Thermal magnetization of the spin-½ Heisenberg antiferromagnet in a field on the ruby lattice at T = 8

The infinite ruby lattice has sites A to F in each cell (x,y). The bonds are A–B, A–C, A–D(−1,0), A–E(0,−1), B–C, B–D, B–F(0,−1), C–E, C–F(−1,0), D–E, D–F, E–F and their translates, where a bare letter means cell 0. Each site has Pauli matrices σ = (X, Y, Z), and H is the sum of σᵢ·σⱼ over bonds and −2 Zᵢ over sites. Bound ⟨Z₁⟩, where spin 1 is on A, in any equilibrium state at temperature T = 8 that has all of H's symmetries.

Bounds are rounded outwards (lower ones down, upper ones up), unless marked "about". Gaps come from the printed numbers.

In equilibrium no local operator a can lower the free energy, which gives the energy–entropy balance ⟨a†[H,a]⟩/T ≥ ⟨a†a⟩ ln(⟨a†a⟩/⟨aa†⟩). The right side is convex, and so at least its tangent (1 + t)⟨a†a⟩ − c⟨aa†⟩ whenever c ≥ eᵗ.

Number the nearby sites 2 = B, 3 = C, 4 = D(−1,0), 5 = E(0,−1), 6 = D, 7 = F(0,−1). Then [H, X₁] = −2iZ₁Y₂ + 2iY₁Z₂ − 2iZ₁Y₃ + 2iY₁Z₃ − 2iZ₁Y₄ + 2iY₁Z₄ − 2iZ₁Y₅ + 2iY₁Z₅ − 4iY₁ and [H, Z₁] = −2iY₁X₂ + 2iX₁Y₂ − 2iY₁X₃ + 2iX₁Y₃ − 2iY₁X₄ + 2iX₁Y₄ − 2iY₁X₅ + 2iX₁Y₅, and so on. Symmetry, with complex conjugation, reduces the averages needed below to m₁ = ⟨Z₁⟩, m₂ = ⟨X₁X₂⟩, m₃ = ⟨Z₁Z₂⟩, m₄ = ⟨X₁X₄⟩ and m₅ = ⟨Z₁Z₄⟩. Each inequality is scaled to whole numbers.

For a lower bound:
a = X₂ + iY₂ has ⟨a†a⟩ = 2 − 2m₁, ⟨aa†⟩ = 2 + 2m₁ and ⟨a†[H,a]⟩ = −8 + 24m₁ − 8m₂ − 8m₃ − 8m₄ − 8m₅, and with t = 1/4, c = 9/7 gives −13 + 113m₁ − 14m₂ − 14m₃ − 14m₄ − 14m₅ ≥ 0.
The positive operator (1 + Z₄)(1 + Z₁) gives 1 + 2m₁ + m₅ ≥ 0.
The positive operator (1 + Z₂Z₃)(1 + Z₁Z₃) gives 1 + 3m₃ ≥ 0.
The positive operator (1 + X₂X₃)(1 + X₁X₃) gives 1 + 3m₂ ≥ 0.
Added with weights 2, 26, 9, 9, these make 18 + 278m₁ − m₂ − m₃ − 28m₄ − 2m₅ ≥ 0. As no m exceeds 1 in size, m₁ ≥ −25/139, about −0.180.

For an upper bound:
a = X₂ − iY₂ has ⟨a†a⟩ = 2 + 2m₁, ⟨aa†⟩ = 2 − 2m₁ and ⟨a†[H,a]⟩ = 8 − 8m₁ − 8m₂ − 8m₃ − 8m₄ − 8m₅, and with t = 1, c = 11/4 gives 5 − 21m₁ − 2m₂ − 2m₃ − 2m₄ − 2m₅ ≥ 0.
The positive operator (1 + X₁X₄)(1 + Y₁Y₄) gives 1 + 2m₄ − m₅ ≥ 0.
The positive operator (1 − Z₃)(1 − Z₂) gives 1 − 2m₁ + m₃ ≥ 0.
The positive operator (1 − Z₄)(1 − Z₁) gives 1 − 2m₁ + m₅ ≥ 0.
The positive operator (1 + X₂X₃)(1 + X₁X₃) gives 1 + 3m₂ ≥ 0.
Added with weights 2, 2, 4, 6, 1, these make 23 − 62m₁ − m₂ ≥ 0. As no m exceeds 1 in size, m₁ ≤ 12/31, about 0.387.

Imposing this for every a on k connected sites, at 12 equally spaced t up to ±1.1, with stationarity and positive density matrices on k + 1 sites, is a semidefinite program. Gaps are relative to the last interval's midpoint, 0.151.
k | shapes of k sites | unknown averages | m₁ ≥ | m₁ ≤ | gap | time
1 | 1 | 5 | −0.216 | 0.390 | 401% | 0.07 s
2 | 2 | 24 | 0.042 | 0.242 | 132% | 0.2 s
3 | 4 | 178 | 0.083 | 0.218 | 89% | 11 s

At k = 3, the range is [−1.000, 1.000] without the balance inequalities, [0.047, 0.370] with only the negative t, [0.078, 0.218] with only the positive t, and [0.082, 0.222] with four t up to ±0.9. Leaving out stationarity changes neither end by as much as 0.001. At other temperatures, with the t spaced to suit, it is [0.050, 0.060] at T = 32, [0.077, 0.117] at T = 16, [0.024, 0.358] at T = 4 and [−0.057, 0.470] at T = 2.